Two-sided bounds for a Dirac particle in the Hulthén potential

In the continuum in three dimensions (ħ = c = 1, unit mass), the radial Dirac equations are G′ + κG/r = (1 + E − V)F and F′ − κF/r = (1 − E + V)G, with V = −0.015/(e^(0.05r) − 1). The less singular solution is taken at r = 0. Bound the lowest level above −1 for κ = −1 (1s1/2), κ = −2 (2p3/2) and κ = 1 (2p1/2). Errors are relative to the binding energy 1 − E.

Bounds are rounded outwards (lower ones down, upper ones up). Errors come from the printed numbers.

Eliminating F shows that Q = ∫[(G′ + κG/r)²/(1 + E − V) + (1 − E + V)G²] dr vanishes on an eigenfunction. Its denominator is positive for E > −1, as V ≤ 0. Completing the square with any guess y(r) for −F/G gives Q ≥ ∫(1 + y²)(L − E)G² dr, where L = V + (1 − y² + y′ − 2κy/r)/(1 + y²). So E ≥ inf L. Since Q falls as E rises, any G with Q < 0 at a trial energy under 1 puts a level below it (Talman's minimax). Averages are taken in G². From a simple start, and with coefficients from convex optimization, each step adds the term that does best and can be rounded and proved in interval arithmetic, with near ties going to the shorter formula. A few of the others, picked by rank, are compared with it, using unrounded and uncertified optima. The tables give L at a few radii, the lower bound's error, and the time to round and prove it. Errors are measured from the middle of a validated node count's interval.

Take κ = −1 (1s1/2). As V ≥ −0.3/r, E ≥ √(1 − 0.3²) ≥ 0.9539 (19%).
1. With y = 0.154, L = V + (0.976284 + 0.308/r)/1.023716 ≥ 0.9536, tightest at r = ∞.
2. Adding r/(20 + r) removes 95% of the error. That gain would be 99% as large with e^(−0.05r) and 24% with r/√(0.25 + r²). With y = 0.155 − 0.0135r/(20 + r), y′ + 2y/r = 0.31/r − 0.027(30 + r)/(20 + r)² and L ≥ 0.96074, tightest at r ≈ 2.9 and ∞.
3. Adding r e^(−0.05r) removes 99% of the error. That gain would be 99.8% as large with e^(−0.1r) and 25% with r/(1 + r). With y = 0.15356 − 0.013r/(20 + r) + 0.000523r e^(−0.05r), y′ + 2y/r = 0.30712/r − 0.026(30 + r)/(20 + r)² + 0.00002615(60 − r)e^(−0.05r) and L ≥ 0.9611321, tightest at r ≈ 1.8 and 6.8.
4. Adding r/√(100 + r²) removes 67% of the error. That gain would be 40% as large with r e^(−2r) and 9.3% with 1/(0.2 + r). With y = 0.153536 − 0.01175r/(20 + r) + 0.000582r e^(−0.05r) − 0.001016r/√(100 + r²), y′ + 2y/r = 0.307072/r − 0.0235(30 + r)/(20 + r)² + 0.0000291(60 − r)e^(−0.05r) − 0.002032(150 + r²)/(100 + r²)^(3/2) and L ≥ 0.9611349, tightest at r ≈ 6.7.
A node count gives 0.961136284 < E < 0.961136285.
step | L(0.7) | L(2.1) | L(4.3) | L(7.7) | L(10) | error | time
1 | 0.9624 | 0.9614 | 0.9611 | 0.9608 | 0.9606 | 19% | 30 ms
2 | 0.96287 | 0.96082 | 0.96086 | 0.96139 | 0.96172 | 1.0% | 0.1 s
3 | 0.9611498 | 0.9611325 | 0.9611342 | 0.9611329 | 0.9611417 | 0.011% | 0.2 s
4 | 0.9611354 | 0.9611351 | 0.9611350 | 0.9611351 | 0.9611386 | 0.0036% | 0.5 s
G = r e^(−0.31r) has ⟨V⟩ ≈ −0.08580177 and ⟨0.31²/(1.961218 − V)⟩ ≈ 0.04701900, whose sum is below −0.038782, so E ≤ 0.961218 (0.21%). G = r^0.95 e^(−0.298r) has ⟨V⟩ ≈ −0.0869086968 and ⟨(0.05/r + 0.298)²/(1.9611367 − V)⟩ ≈ 0.0480453815, whose sum is below −0.0388633, so E ≤ 0.9611367 (0.0011%). The Schrödinger equation gives about 0.96219, rest mass included, which these bounds exclude even without the node count.

Take κ = −2 (2p3/2). As V ≥ −0.3/r, E ≥ √(1 − (0.3/2)²) ≥ 0.98868 (133%).
1. With y = 0.076, L = V + (0.994224 + 0.304/r)/1.005776 ≥ 0.98851, tightest at r = ∞.
2. Adding 1/(50 + r) removes 97% of the error. That gain would be 99% as large with e^(−0.02r). With y = 0.049 + 1.5/(50 + r), y′ + 4y/r = 0.196/r + 1.5(200 + 3r)/(r(50 + r)²) and L ≥ 0.99497, tightest at r ≈ 12.
3. Adding e^(−0.05r) removes 99.8% of the error. That gain would be 97% as large with r e^(−0.02r). With y = 0.04496 + 2.1724/(50 + r) − 0.012948e^(−0.05r), y′ + 4y/r = 0.17984/r + 2.1724(200 + 3r)/(r(50 + r)²) + 0.0006474(r − 80)e^(−0.05r)/r and L ≥ 0.995144, tightest at r ≈ 7.2 and 20.
A node count gives 0.995144431 < E < 0.995144432.
step | L(4) | L(9.6) | L(16) | L(26) | L(40) | error | time
1 | 0.99633 | 0.99565 | 0.99517 | 0.99452 | 0.99372 | 137% | 30 ms
2 | 0.99635 | 0.99502 | 0.99502 | 0.99524 | 0.99542 | 3.6% | 0.1 s
3 | 0.99514705 | 0.99514424 | 0.99514417 | 0.99514441 | 0.99514674 | 0.0089% | 0.3 s
G = r² e^(−0.14r) has ⟨V⟩ ≈ −0.01459241 and ⟨0.14²/(1.995161 − V)⟩ ≈ 0.00975277, whose sum is below −0.004839, so E ≤ 0.995161 (0.34%). G = r^1.9 e^(−0.137r) has ⟨V⟩ ≈ −0.015203705 and ⟨(0.1/r + 0.137)²/(1.9951468 − V)⟩ ≈ 0.010350453, whose sum is below −0.0048532, so E ≤ 0.9951468 (0.049%).

Take κ = 1 (2p1/2).
1. With y = −2.6 + 2.659r/(0.5 + r), y′ − 2y/r = 5.2/r − 5.318(1 + 4r)/(1 + 2r)² and L ≥ 0.99304, tightest at r ≈ 8.3 and ∞.
2. Adding 1/(50 + r) removes 94% of the error. That gain would be 98% as large with e^(−0.02r). With y = −3.14 + 3.188r/(0.5 + r) + 1.981/(50 + r), y′ − 2y/r = 6.28/r − 6.376(1 + 4r)/(1 + 2r)² − 1.981(100 + 3r)/(r(50 + r)²) and L ≥ 0.99479, tightest at r ≈ 5.7 and 17.
3. Adding r/(4 + r²) removes 68% of the error. That gain would be 88% as large with e^(−0.2r). With y = −3.59 + 3.6384r/(0.5 + r) + 1.95/(50 + r) + 0.2114r/(4 + r²), y′ − 2y/r = 7.18/r − 7.2768(1 + 4r)/(1 + 2r)² − 1.95(100 + 3r)/(r(50 + r)²) − 0.2114(4 + 3r²)/(4 + r²)² and L ≥ 0.994871, tightest at r ≈ 5.7 and 16.
A node count gives 0.99490861 < E < 0.99490862.
step | L(4) | L(9.1) | L(16) | L(25) | L(40) | error | time
1 | 1.00050 | 0.99310 | 0.99441 | 0.99538 | 0.99579 | 37% | 0.1 s
2 | 0.99518 | 0.99483 | 0.99479 | 0.99484 | 0.99497 | 2.3% | 0.4 s
3 | 0.994998 | 0.994898 | 0.994872 | 0.994916 | 0.995020 | 0.74% | 0.7 s
G = r² e^(−0.15r) has ⟨V⟩ ≈ −0.01602231 and ⟨(3/r − 0.15)²/(1.994934 − V)⟩ ≈ 0.01095571, whose sum is below −0.005066, so E ≤ 0.994934 (0.50%). G = r^1.84 e^(−0.138r) has ⟨V⟩ ≈ −0.016038847 and ⟨(2.84/r − 0.138)²/(1.9949102 − V)⟩ ≈ 0.010948984, whose sum is below −0.0050898, so E ≤ 0.9949102 (0.031%).

Without the node counts, the best bounds above put E(−2) − E(−1) between 0.0340073 and 0.0340119, and E(1) − E(−2) between −0.000276 and −0.000233, which fixes the sign of this spin–orbit splitting.